Moment bounds for a linear bridge between two t₂g² ions

The cluster has eight orbitals and eight electrons, with model parameters in eV:
- ions A and B: orbitals xz, yz and xy at ε = −1.4, with yz raised by 0.3; U = 4, J = 0.6
- ligand L: orbitals x and y at ε = −8; U = 4, J = 0.8
Each atom has Σ εᵢnᵢ + U Σ nᵢ↑nᵢ↓, plus Kanamori's (U − 5J/2)nᵢnⱼ − 2J Sᵢ·Sⱼ + J(c†ᵢ↑c†ᵢ↓cⱼ↓cⱼ↑ + h.c.) for each pair of its orbitals. The hopping −t Σσ (c†ᵢσ cⱼσ + h.c.) has t = 0.7 for A(xz)–L(x), A(yz)–L(y), B(xz)–L(x) and B(yz)–L(y).

E(S) is this finite model's lowest energy with total spin S, measured from −17.2 eV, the rounded minimum without hopping. Do high-degree operators on single atoms or bilinears between atoms give the better lower bound?

Bounds are rounded outwards (lower ones down, upper ones up, after a tiny safety margin that can shift even round values). Gaps and percentages come from the printed numbers.

Writing n(s) for n electrons with spin s, the interacting atoms have these lowest energies at and near their fillings:
- A and B: 1(1/2) at −1.4; 2(0) at 0.6; 2(1) at −0.6; 3(1/2) at 4.429; 3(3/2) at 2.7
- L: 2(0) at −12.8; 2(1) at −14.4; 3(1/2) at −16; 4(0) at −16

Without hopping, a lowest state has 2(1) on A, 4(0) on L and 2(1) on B, at −0.6 − 16 − 0.6. With it, numerical eigenvectors give E(0) ≤ −0.6570, E(1) ≤ −0.6541, E(2) ≤ −0.6483, E(3) ≤ 3.0010 and E(4) ≤ 8.2001. For certified lower bounds we minimize ⟨H⟩ over symmetric moments that make ⟨X†Y⟩ positive semidefinite for X and Y in one list for the whole cluster, in a state annihilated by Σnᵢ − 8, by the total Sᶻ − S and S⁺, and by operators that lead to an impossible sector. The list always has 1, c, c† and the bilinears within each atom.

One route adds the bilinears between atoms, which gives the D, Q and G conditions. The other makes each interacting atom's density matrix positive, and adds the spin-½ parts of its cubic operators c†cc and quintic ones c†c†ccc, with adjoints, in which just one orbital, a hopping one, appears an odd number of times. For example, with A's orbitals numbered in order, the commutator of c₁↑ with that atom's energy is −1.4c₁↑ + 4n₁↓c₁↑ + 2.2n₂↑c₁↑ + 2.8n₂↓c₁↑ − 0.6S⁻₂c₁↓ + 0.6c†₁↓c₂↓c₂↑ + 2.2n₃↑c₁↑ + 2.8n₃↓c₁↑ − 0.6S⁻₃c₁↓ + 0.6c†₁↓c₃↓c₃↑. Spin dressing adds Sᶻc↑ + S⁻c↓, with an ion's spin and another atom's hopping electron.

constraints | moments for each S | seconds | E(0) ≥ | E(1) ≥ | E(2) ≥ | gap/|E(0)|
atomic density matrices | 106, 213, 213 | 0.5 | −1.097 | −1.001 | −0.823 | 67%
those + cubic | 254, 509, 509 | 1.2 | −0.763 | −0.7507 | −0.6546 | 16%
those + cubic + quintic | 1344, 2689, 2689 | 33 | −0.7485 | −0.7294 | −0.6518 | 14%
DQG | 158, 366, 366 | 1.1 | −0.6697 | −0.6667 | −0.6508 | 1.9%
DQG + atomic density matrices | 190, 431, 431 | 1.4 | −0.6690 | −0.6661 | −0.6506 | 1.8%
both routes | 1392, 2835, 2835 | 38 | −0.6643 | −0.6613 | −0.6488 | 1.1%
both + spin dressing | 1573, 3242, 3242 | 52 | −0.6618 | −0.6592 | −0.6488 | 0.73%

For the singlet, which hopping takes down to −0.657 eV, the atomic route leaves 7.2 times the gap that DQG does. The trial states put the triplet 2.9 meV above the singlet, but the best bracket on E(1) is 5.1 meV wide, so the table doesn't prove that order. These are some uncertified optimal moments for S = 0, each rounded on its own, where a hop is Σσ (c†c + h.c.).

mean of | first row | with cubic | DQG | last row | trial state, symmetrized
electrons in A(xz) | 1.000 | 0.910 | 1.015 | 1.014 | 1.016
electrons in A(yz) | 0.142 | 0.189 | 0.060 | 0.057 | 0.054
electrons in A(xy) | 1.000 | 1.000 | 1.000 | 1.000 | 1.000
electrons in L(x) | 1.857 | 1.920 | 1.965 | 1.966 | 1.968
electrons in L(y) | 1.857 | 1.883 | 1.887 | 1.891 | 1.893
spin squared on A | 2.249 | 2.111 | 2.046 | 2.043 | 2.042
hop A(xz)–L(x) | 0.728 | 0.454 | 0.270 | 0.265 | 0.257
hop A(yz)–L(y) | 0.728 | 0.657 | 0.635 | 0.627 | 0.623
spin product of A and B | −2.143 | −2.037 | −1.991 | −1.991 | −1.991

Scaling every hopping changes the comparison as follows.

S | factor | E(S) ≤ | with cubic | gap | DQG | gap
0 | 0.25 | −0.04398 | −0.0493 | 12% | −0.04423 | 0.57%
0 | 0.5 | −0.1731 | −0.1951 | 13% | −0.1749 | 1.0%
0 | 2 | −2.3005 | −2.962 | 29% | −2.3734 | 3.2%
0 | 4 | −7.3271 | −8.818 | 20% | −7.550 | 3.0%
1 | 0.25 | −0.04396 | −0.0479 | 9.0% | −0.04434 | 0.86%
1 | 0.5 | −0.1729 | −0.1903 | 10% | −0.1751 | 1.3%
1 | 2 | −2.2703 | −2.904 | 28% | −2.3448 | 3.3%
1 | 4 | −7.5673 | −8.756 | 16% | −7.771 | 2.7%
2 | 0.25 | −0.043940 | −0.043965 | 0.057% | −0.043979 | 0.089%
2 | 0.5 | −0.17256 | −0.17294 | 0.22% | −0.17290 | 0.20%
2 | 2 | −2.3608 | −2.509 | 6.3% | −2.3785 | 0.75%
2 | 4 | −8.0152 | −8.134 | 1.5% | −8.0350 | 0.25%